The anatomy of a DQG certificate for NCl₂, (15e, 10o)

The model geometry is C2v, with these bond lengths in Å: each N–Cl 1.70. Angle: Cl1–N–Cl2 111°. H is the Coulomb Hamiltonian of 15 electrons in the 10 natural orbitals of a ²B₁ CASSCF/def2-SVP solution, with 13 inner orbitals (6 a₁, 1 a₂, 1 b₁, 5 b₂) kept full. This finite model is defined by its integrals in double precision, and its lower bounds say nothing about the continuum.

Orbitals (C2v labels; main atomic weights):
1 (b₂): nonbonding; Cl 3p 98%
2 (a₁): mixed; Cl 3p 91%
3 (a₂): nonbonding π; Cl 3p 100%
4 (a₁): on N; N 2s 76%, Cl 3p 13%
5 (b₁): π(N–Cl); Cl 3p 82%, N 2p 18%
6 (b₂): σ(N–Cl); Cl 3p 57%, N 2p 42%
7 (a₁): σ(N–Cl); N 2p 53%, Cl 3p 44%
8 (b₁): π*(N–Cl); N 2p 81%, Cl 3p 18%
9 (a₁): σ*(N–Cl); Cl 3p 48%, N 2p 32%
10 (b₂): σ*(N–Cl); N 2p 52%, Cl 3p 41%

The determinant Φ with occupations |2222222100⟩ and unpaired spins up lies at −972.9758 hartree. E is H's lowest doublet eigenvalue, in millihartree (mEh) from there, and −E will be called the correlation energy. Which spin and symmetry blocks of the D, Q and G conditions carry the lower bound, and which squares hold its slack?

Energy bounds are rounded outwards (lower ones down, upper ones up). The gaps and percentages that follow come from the printed numbers, except the channels' shares in Φ and Ψ, which are rounded to add up to 100%.

⟨H⟩ is linear in the one- and two-electron density matrices (the moments), so its minimum under conditions that every state obeys is a lower bound, here certified in interval arithmetic. The minimizing moments are called the optimum. With annihilators a, occupations n = a†a and their total N, ⟨B†B⟩ ≥ 0 for any linear combination B of monomials aa (D), a†a† (Q) or a†a (G). The moments are averaged over the doublet (Φ's and Ψ's below, too), and obey the sum rules ⟨S²⟩ = 3/4 and ⟨X(N − 15)⟩ = 0 for X = 1 or a†a. So the 15 electrons form 63/2 singlet and 147/2 triplet pairs, and the 5 holes 4 and 6. The singlet operators are P(p,q) = (a_p↑a_q↓ + a_q↑a_p↓)/√2, P(p,p) = a_p↑a_p↓ and C(p,q) = (a†_p↑a_q↑ + a†_p↓a_q↓)/√2, and the triplets are represented by R(p,q) = a_p↑a_q↑ and M(p,q) = a†_p↑a_q↓. Each condition thus splits into a singlet and a triplet channel, which are matrices with a row for each operator.

Full CI (822 ²B₁ functions) gives a state Ψ with the leading weights |2222222100⟩ 0.936, |2222211111⟩ 0.015, |2222220120⟩ 0.0096, |2222202102⟩ 0.0068, |2222121210⟩ 0.0062, |2222112201⟩ 0.0051 and occupations 1.999, 1.998, 1.994, 1.993, 1.987, 1.954, 1.949, 1.018, 0.058, 0.050. Ψ proves E ≤ −82.28 and is numerically exact, so a lower bound's gap to that is its own slack. DQG gives E ≥ −93.94 in 0.6 s, a gap of 11.66 mEh, or 14% of the correlation energy.

The multipliers found write H − L = Σ w B†B, with L the bound and w ≥ 0 in mEh, up to the sum rules and the spin average. So in Φ the squares add up to −L = 93.94 mEh. These are the largest, with the leading terms of each normalized B (all such details are uncertified).
block | terms of B that annihilate Φ | its other terms | w | ⟨B†B⟩ in Φ | product
G singlet A₁ | 0.57 C(6,10) + 0.55 C(7,9) + 0.33 C(5,8) + … | −0.20 C(8,8) − 0.17 C(4,4) + 0.14 C(9,7) + 0.13 C(10,6) + 0.12 C(8,5) + … | 1137 | 0.043 | 48.9
G triplet A₁ | 0.64 M(4,9) − 0.46 M(6,10) − 0.42 M(7,9) + … | −0.09 M(8,8) + 0.08 M(9,7) + 0.06 M(10,6) + 0.02 M(8,5) − 0.02 M(9,4) + … | 617 | 0.014 | 8.64
Q singlet A₁ | 0.82 P†(4,4) − 0.37 P†(2,4) + 0.20 P†(8,8) + … | 0.09 P†(10,10) + 0.05 P†(9,9) | 654 | 0.011 | 7.19
G singlet B₂ | 0.47 C(6,9) + 0.39 C(7,10) + 0.36 C(9,10) + … | −0.07 C(8,3) + 0.05 C(9,6) + 0.04 C(10,7) + 0.02 C(10,4) + 0.02 C(10,2) + … | 887 | 0.0074 | 6.56
That is 76% of the sum.

In Ψ they add up to the gap, and the bound would be exact if every B annihilated Ψ. These are the largest there.
block | terms of B that annihilate Φ | its other terms | w | ⟨B†B⟩ in Ψ | product
G singlet B₂ | 0.47 C(6,9) + 0.39 C(7,10) + 0.36 C(9,10) + … | −0.07 C(8,3) + 0.05 C(9,6) + 0.04 C(10,7) + 0.02 C(10,4) + 0.02 C(10,2) + … | 887 | 0.0011 | 0.976
G singlet A₁ | 0.57 C(6,10) + 0.55 C(7,9) + 0.33 C(5,8) + … | −0.20 C(8,8) − 0.17 C(4,4) + 0.14 C(9,7) + 0.13 C(10,6) + 0.12 C(8,5) + … | 1137 | 0.00079 | 0.898
Q singlet A₁ | 0.82 P†(4,4) − 0.37 P†(2,4) + 0.20 P†(8,8) + … | 0.09 P†(10,10) + 0.05 P†(9,9) | 654 | 0.0013 | 0.850
G triplet A₁ | 0.64 M(4,9) − 0.46 M(6,10) − 0.42 M(7,9) + … | −0.09 M(8,8) + 0.08 M(9,7) + 0.06 M(10,6) + 0.02 M(8,5) − 0.02 M(9,4) + … | 617 | 0.0012 | 0.740
That is 30% of the sum.

Each channel's share of those two sums, over all its squares before rounding, and the bound without it:
channel | rows | in Φ | in Ψ | E ≥ without it | factor on the gap
D singlet | 55 | 2% | 2% | −95.09 | ×1.10
D triplet | 45 | < 1% | < 1% | −93.94 | ×1.00
Q singlet | 55 | 15% | 23% | −133.5 | ×4.39
Q triplet | 45 | 2% | 14% | −100.14 | ×1.53
G singlet | 100 | 64% | 42% | −320 | ×20.4
G triplet | 100 | 17% | 19% | −101.00 | ×1.61

Without the G singlet, the optimum violates G, for example on orbitals 6, 7 [σ(N–Cl)] and 9, 10 [σ*(N–Cl)]. Take B₁ = a†₉↓a₇↓, B₂ = a†₇↑a₉↑ and B₃ = a†₆↑a₁₀↑.
rounded mean of | Ψ | optimum
B₁†B₁ = n₇↓(1−n₉↓) = n₇↓ − n₇↓n₉↓ | 0.966 | 0.878
B₂†B₂ = (1−n₇↑)n₉↑ = n₉↑ − n₇↑n₉↑ | 0.020 | 0.088
B₃†B₃ = (1−n₆↑)n₁₀↑ = n₁₀↑ − n₆↑n₁₀↑ | 0.016 | 0.088
B₁†B₂ = a†₇↓a₉↓a†₇↑a₉↑ = a†₇↑a†₇↓a₉↓a₉↑ | −0.098 | −0.252
B₁†B₃ = a†₇↓a₉↓a†₆↑a₁₀↑ = −a†₆↑a†₇↓a₁₀↑a₉↓ | −0.070 | −0.263
B₂†B₃ = a†₉↑a₇↑a†₆↑a₁₀↑ = −a†₆↑a†₉↑a₁₀↑a₇↑ | 0.016 | 0.000
For B = B₁ + 2B₂ + 2B₃, the last column gives ⟨B†B⟩ = 0.878 + 4×0.088 + 4×0.088 − 4×0.252 − 4×0.263 + 8×0.000 = −0.478, against 0.566 in Ψ.

Without the Q singlet, the optimum violates Q, for example on orbital 8 [π*(N–Cl)]. For B = a†₈↑a†₈↓, B†B = (1−n₈↑)(1−n₈↓) = 1 − n₈↑ − n₈↓ + n₈↑n₈↓ has the rounded mean 0.000 in Ψ, but −0.033 in that optimum.

Without the G triplet, the optimum violates G, for example on orbitals 6, 7 [σ(N–Cl)] and 9, 10 [σ*(N–Cl)]. Take B₁ = a†₆↑a₇↓, B₂ = a†₁₀↑a₉↓ and B₃ = a†₉↑a₁₀↓.
rounded mean of | Ψ | optimum
B₁†B₁ = (1−n₆↑)n₇↓ = n₇↓ − n₆↑n₇↓ | 0.0151 | 0.0122
B₂†B₂ = n₉↓(1−n₁₀↑) = n₉↓ − n₉↓n₁₀↑ | 0.0202 | 0.0078
B₃†B₃ = (1−n₉↑)n₁₀↓ = n₁₀↓ − n₉↑n₁₀↓ | 0.0165 | 0.0044
B₁†B₂ = a†₇↓a₆↑a†₁₀↑a₉↓ = a†₇↓a†₁₀↑a₉↓a₆↑ | −0.0067 | −0.0115
B₁†B₃ = a†₇↓a₆↑a†₉↑a₁₀↓ = a†₇↓a†₉↑a₁₀↓a₆↑ | 0.0005 | −0.0020
B₂†B₃ = a†₉↓a₁₀↑a†₉↑a₁₀↓ = −a†₉↑a†₉↓a₁₀↓a₁₀↑ | −0.0081 | −0.0067
For B = B₁ + B₂ + B₃, the last column gives ⟨B†B⟩ = 0.0122 + 0.0078 + 0.0044 − 2×0.0115 − 2×0.0020 − 2×0.0067 = −0.0160, against 0.0232 in Ψ.

Without the Q triplet, the optimum violates Q, for example on orbitals 6, 7 [σ(N–Cl)] and 9, 10 [σ*(N–Cl)]. Take B₁ = a†₇↑a†₁₀↑ and B₂ = a†₆↑a†₉↑.
rounded mean of | Ψ | optimum
B₁†B₁ = (1−n₇↑)(1−n₁₀↑) = 1 − n₇↑ − n₁₀↑ + n₇↑n₁₀↑ | 0.0190 | 0.0216
B₂†B₂ = (1−n₆↑)(1−n₉↑) = 1 − n₆↑ − n₉↑ + n₆↑n₉↑ | 0.0156 | 0.0108
B₁†B₂ = a₁₀↑a₇↑a†₆↑a†₉↑ = a†₆↑a†₉↑a₁₀↑a₇↑ | −0.0161 | −0.0196
In the last column the cross term's size exceeds the Cauchy–Schwarz limit √(0.0216×0.0108) = 0.0153. For B = B₁ + B₂, ⟨B†B⟩ = 0.0216 + 0.0108 − 2×0.0196 = −0.0068, against 0.0024 in Ψ.

Without the D singlet, the optimum violates D, for example on orbitals 8 [π*(N–Cl)] and 9 [σ*(N–Cl)]. Take B₁ = a₈↓a₈↑ and B₂ = a₉↓a₉↑.
rounded mean of | Ψ | optimum
B₁†B₁ = n₈↑n₈↓ | 0.018 | 0.029
B₂†B₂ = n₉↑n₉↓ | 0.014 | 0.019
B₁†B₂ = a†₈↑a†₈↓a₉↓a₉↑ | 0.000 | −0.036
In the last column the cross term's size exceeds the Cauchy–Schwarz limit √(0.029×0.019) = 0.023. For B = B₁ + B₂, ⟨B†B⟩ = 0.029 + 0.019 − 2×0.036 = −0.024, against 0.032 in Ψ.

Dropping a single symmetry block of G gives these lower bounds, and factors on the gap.
symmetry | rows | singlet | triplet
A₁ | 30 | −307 (×19.3) | −99.30 (×1.46)
A₂ | 20 | −95.42 (×1.13) | −94.19 (×1.02)
B₁ | 22 | −95.90 (×1.17) | −94.19 (×1.02)
B₂ | 28 | −130.4 (×4.13) | −95.04 (×1.09)